Weighted cluster bounds for the spinless t–V model on the square lattice of plaquettes at n = 3/8

Spinless fermions move on an infinite two-dimensional lattice with sites A, B, C and D in each cell. Each cell's bonds, with the far end's cell offset in brackets, are of two types:
  α (in plaquettes): A–B, A–C, B–D, C–D, with t = 1, V = 2
  β (between plaquettes): B–A(1,0), D–C(1,0), C–A(0,1), D–B(0,1), with t = 0.3, V = 0.6
Each site has four bonds.

  H = Σ_bonds [−t T_ij + V n_i n_j],

with T_ij = c†_i c_j + h.c. and n_i = c†_i c_i. There are n = 3/8 fermions per site, or 3/2 per cell, and e is the ground-state energy per site. How well do clusters of 2 to 14 sites bound e from below?

Bounds are rounded outwards (lower ones down, upper ones up). Unless stated otherwise, gaps and percentages come from the printed numbers.

Single bonds. Sharing each site's terms equally among its bonds writes H − μ Σ n_i, with μ = −1.2, as a sum of two-site operators h.
  α, 4 per cell: h = −T_12 + 2 n_1 n_2 + 0.3(n_1 + n_2). With N = 0 to 2 fermions the lowest levels are 0, −0.7 and 2.6.
  β, 4 per cell: h = −0.3 T_12 + 0.6 n_1 n_2 + 0.3(n_1 + n_2). The levels are 0, 0 and 1.2.
A cell has ⟨Σ n_i⟩ = 1.5, so e ≥ [4 × (−0.7) + 4 × (0) − 1.2 × 1.5]/4 = −1.1500.

Upper bounds come from trial states. Uncorrelated sites, filled at random, have energy 117/320. A Hartree–Fock state in a doubled cell (densities that differ by up to 0.71 on equivalent sites) gives e ≤ −0.3594. Separate strips holding 3/4 of the bonds, in matrix-product states of bond dimension 50, give e ≤ −0.3614. Large domains of trial states with densities 1/4 and 1/2 give e ≤ −0.3653. A gap is the distance from a lower bound to −0.3653, relative to the energy 117/320 + 0.3653 ≈ 0.7309 gained over the uncorrelated sites.

Anderson's clusters. Averaging a ground state over the lattice's symmetries keeps its energy and gives equivalent terms equal means. All sites are equivalent. So if a cluster operator h has the same total coefficient, for each type of term, as one cell of H − μ Σ n_i, then 4e − 1.5μ = ⟨h⟩, which is at least the lowest level λ of h over all sectors of particle number. Each bound has its own best μ, and a cluster's means refer to a mixture of the lowest states of h with the right density. The table gives the lower bound on e when each total is shared equally, and when the shares are optimized. Sites are named by position, so B10 is site B of cell (1,0).
row | sites | shape | bonds | largest sector | equal weights | optimized | gap | seconds
(a) | B00 D00 A10 | path | 1α 1β | 3 | −1.0092 | −0.8918 | 72% | <0.1
(b) | B00 D00 A10 C10 | 4-ring | 2α 2β | 6 | −0.7556 | −0.7556 | 53% | <0.1
(c) | A00 B00 D00 A10 | star | 2α 1β | 6 | −0.6516 | −0.6462 | 38% | <0.1
(d) | A00 B00 C00 D00 A01 | 4-ring, one dangling site | 4α 1β | 10 | −0.6222 | −0.5212 | 21% | <0.1
(e) | B00 C00 D00 B01 C10 | star | 2α 2β | 10 | −0.6278 | −0.6152 | 34% | <0.1
(f) | A00 B00 C00 D00 A01 B01 | two 4-rings | 5α 2β | 20 | −0.5423 | −0.4726 | 15% | <0.1
(g) | A00 B00 C00 D00 B01 C10 | 4-ring, two dangling sites | 4α 2β | 20 | −0.5492 | −0.4789 | 16% | <0.1
(h) | A00 B00 C00 D00 A01 B01 C01 | two 4-rings, one dangling site | 6α 2β | 35 | −0.5366 | −0.4713 | 15% | 0.2
(i) | A00 B00 C00 D00 A01 B01 C10 | two 4-rings, one dangling site | 5α 3β | 35 | −0.5818 | −0.4586 | 13% | 0.2
(j) | A00 B00 C00 D00 A01 B01 C01 D01 | three 4-rings | 8α 2β | 70 | −0.4913 | −0.4491 | 11% | 0.1
(k) | B01 D01 C10 A11 B11 C11 D11 A12 | two 4-rings, two dangling sites | 5α 4β | 70 | −0.5799 | −0.4552 | 12% | 0.2
(l) | A00 B00 C00 D00 A01 B01 C01 D01 C10 | three 4-rings, one dangling site | 8α 3β | 126 | −0.5013 | −0.4389 | 10% | 0.4
(m) | A00 B00 C00 D00 A01 B01 D01 C10 A11 | three 4-rings, one dangling site | 6α 5β | 126 | −0.5600 | −0.4470 | 11% | 0.6
(n) | A00 B00 C00 D00 A01 B01 C01 D01 A10 C10 | four 4-rings | 9α 4β | 252 | −0.4938 | −0.4345 | 9.5% | 0.9
(o) | B00 C00 D00 A01 B01 D01 A10 C10 D10 A11 | three 4-rings, two dangling sites | 6α 6β | 252 | −0.6115 | −0.5948 | 31% | 0.5
(p) | A00 B00 C00 D00 A01 B01 C01 D01 A10 B10 C10 D10 | five 4-rings | 12α 4β | 924 | −0.4558 | −0.4261 | 8.3% | 1
(q) | B00 C00 D00 A01 B01 C01 D01 B02 C10 A11 B11 C11 | four 4-rings, three dangling sites | 8α 7β | 924 | −0.5528 | −0.4389 | 10% | 4
(r) | A00 B00 C00 D00 A01 B01 C01 D01 A10 B10 C10 D10 A11 B11 | seven 4-rings | 13α 7β | 3432 | −0.4638 | −0.4191 | 7.4% | 14
(s) | B00 C00 D00 A01 B01 C01 D01 B02 A10 C10 D10 A11 B11 C11 | six 4-rings, one dangling site | 10α 9β | 3432 | −0.5606 | −0.4356 | 9.6% | 18
With equal weights (i), (k), (l), (m), (n), (o), (q), (r) and (s) each lose to some smaller cluster. Optimized, (j) with 8 sites beats every equal-weight row. At equal size, optimized (c) beats (b) despite having fewer bonds.

Number the sites as listed, from 1. Row (a) has bonds α 12, β 13. Its optimized weights, at μ = −0.51, round to
  h = −4 T_12 − 1.2 T_13 + 8 n_1 n_2 + 2.4 n_1 n_3 + 1.97 n_1 + 1.49 n_2 − 1.42 n_3.
With 0, 1, 2, … fermions the lowest levels are about 0.00, −2.801, −2.809, 12.44. The proved minimum gives e ≥ [−2.8092 − 0.51 × 1.5]/4 ≥ −0.8936. A separate certificate, not shown, has less rounded coefficients, and its own minimum over all particle numbers gives −0.8918.

Row (d) has bonds α 12 13 24 34, β 35. Its optimized weights, at μ = 0.64, round to
  h = −1.57(T_12 + T_24)/2 − 2.43(T_13 + T_34)/2 − 1.2 T_35 + 1.59(n_1 n_2 + n_2 n_4)/2 + 6.41(n_1 n_3 + n_3 n_4)/2 + 2.4 n_3 n_5 − 1.86(n_1 + n_4)/2 + 0.2 n_2 − 0.87 n_3 − 0.03 n_5.
The levels are about 0.00, −3.047, −3.045, −3.043, −0.87, 7.84. The proved minimum gives e ≥ [−3.0469 + 0.64 × 1.5]/4 ≥ −0.5218. A separate certificate with less rounded coefficients gives −0.5212.

Row (f) has bonds α 12 13 24 34 56, β 35 46. Its optimized weights, at μ = 0.75, round to
  h = −0.68 T_12 − 1.91(T_13 + T_24)/2 − 1.13 T_34 − 0.28 T_56 − 1.2(T_35 + T_46)/2 + 1.07 n_1 n_2 + 3.91(n_1 n_3 + n_2 n_4)/2 + 2.4 n_3 n_4 + 0.62 n_5 n_6 + 2.4(n_3 n_5 + n_4 n_6)/2 − 0.71(n_1 + n_2)/2 − 1.95(n_3 + n_4)/2 − 0.34(n_5 + n_6)/2.
The levels are about 0.00, −2.78, −3.017, −3.014, −1.48, 1.28, 7.40. The proved minimum gives e ≥ [−3.0171 + 0.75 × 1.5]/4 ≥ −0.4731. A separate certificate with less rounded coefficients gives −0.4726.

Row (l) has bonds α 12 13 24 34 56 57 68 78, β 35 46 49. In its certificate, at μ = 0.84, h is the sum over rows of the coefficient times the average of the operators.
operators | equal share | mean at equal shares (uncertified) | optimized coefficient, rounded
T_ij on α bonds, total −4:
  T_12 | 1/8 | 0.70 | −0.4
  T_13 | 1/8 | 0.51 | −0.42
  T_24 | 1/8 | 0.29 | −0.55
  T_34 | 1/8 | 0.23 | −0.81
  T_56 | 1/8 | 0.36 | −0.67
  T_57 | 1/8 | 0.45 | −0.39
  T_68 | 1/8 | 0.47 | −0.4
  T_78 | 1/8 | 0.58 | −0.36
T_ij on β bonds, total −1.2:
  T_35 | 1/3 | 0.37 | −0.46
  T_46 | 1/3 | 0.20 | −0.54
  T_49 | 1/3 | 0.72 | −0.2
n_i n_j on α bonds, total 8:
  n_1 n_2 | 1/8 | 0.02 | 0.44
  n_1 n_3 | 1/8 | 0.03 | 1
  n_2 n_4 | 1/8 | 0.04 | 1.4
  n_3 n_4 | 1/8 | 0.04 | 1.54
  n_5 n_6 | 1/8 | 0.02 | 1.12
  n_5 n_7 | 1/8 | 0.02 | 1.02
  n_6 n_8 | 1/8 | 0.02 | 1.04
  n_7 n_8 | 1/8 | 0.02 | 0.44
n_i n_j on β bonds, total 2.4:
  n_3 n_5 | 1/3 | 0.04 | 0.77
  n_4 n_6 | 1/3 | 0.03 | 1.11
  n_4 n_9 | 1/3 | 0.04 | 0.52
n_i, total −3.36:
  n_1 | 1/9 | 0.49 | −0.11
  n_2 | 1/9 | 0.35 | −0.31
  n_3 | 1/9 | 0.27 | −0.55
  n_4 | 1/9 | 0.28 | −0.72
  n_5 | 1/9 | 0.36 | −0.47
  n_6 | 1/9 | 0.20 | −0.6
  n_7 | 1/9 | 0.28 | −0.27
  n_8 | 1/9 | 0.43 | −0.24
  n_9 | 1/9 | 0.70 | −0.09
The levels are about 0.00, −2.01, −2.95, −3.016, −3.015, −2.969, −1.80, −0.32, 2.45, 7.04. The proved minimum gives e ≥ [−3.0164 + 0.84 × 1.5]/4 = −0.4391. A separate certificate with less rounded coefficients gives −0.4389. Equal weights let ⟨T_49⟩ exceed ⟨T_46⟩ by 0.52, and the optimum brings both to about 0.35.

Reweighting (l) gains 0.0624, or 46% of its gap at equal weights. By the unrounded bounds of separate runs, reweighting only T_ij gives 79% of that gain, only n_i gives 49% and only n_i n_j gives 5%. Reweighting all but T_ij gives 77%, all but n_i gives 88% and all but n_i n_j gives 94%.

The gap 0.0736 of (l) splits among the terms of H by the difference of their uncertified means:
term | coefficient per site | mean in the bound | in the best trial state | part of the gap
T_ij on α bonds | −1 | 0.45101 | 0.44599 | 0.0050
T_ij on β bonds | −0.3 | 0.35018 | 0.07356 | 0.0830
n_i n_j on α bonds | 2 | 0.03851 | 0.02824 | −0.0205
n_i n_j on β bonds | 0.6 | 0.06695 | 0.07710 | 0.0061

Result: −0.4191 ≤ e ≤ −0.3653, a gap of 7.4%. The lower bound comes from row (r), by a separate certificate that is not shown.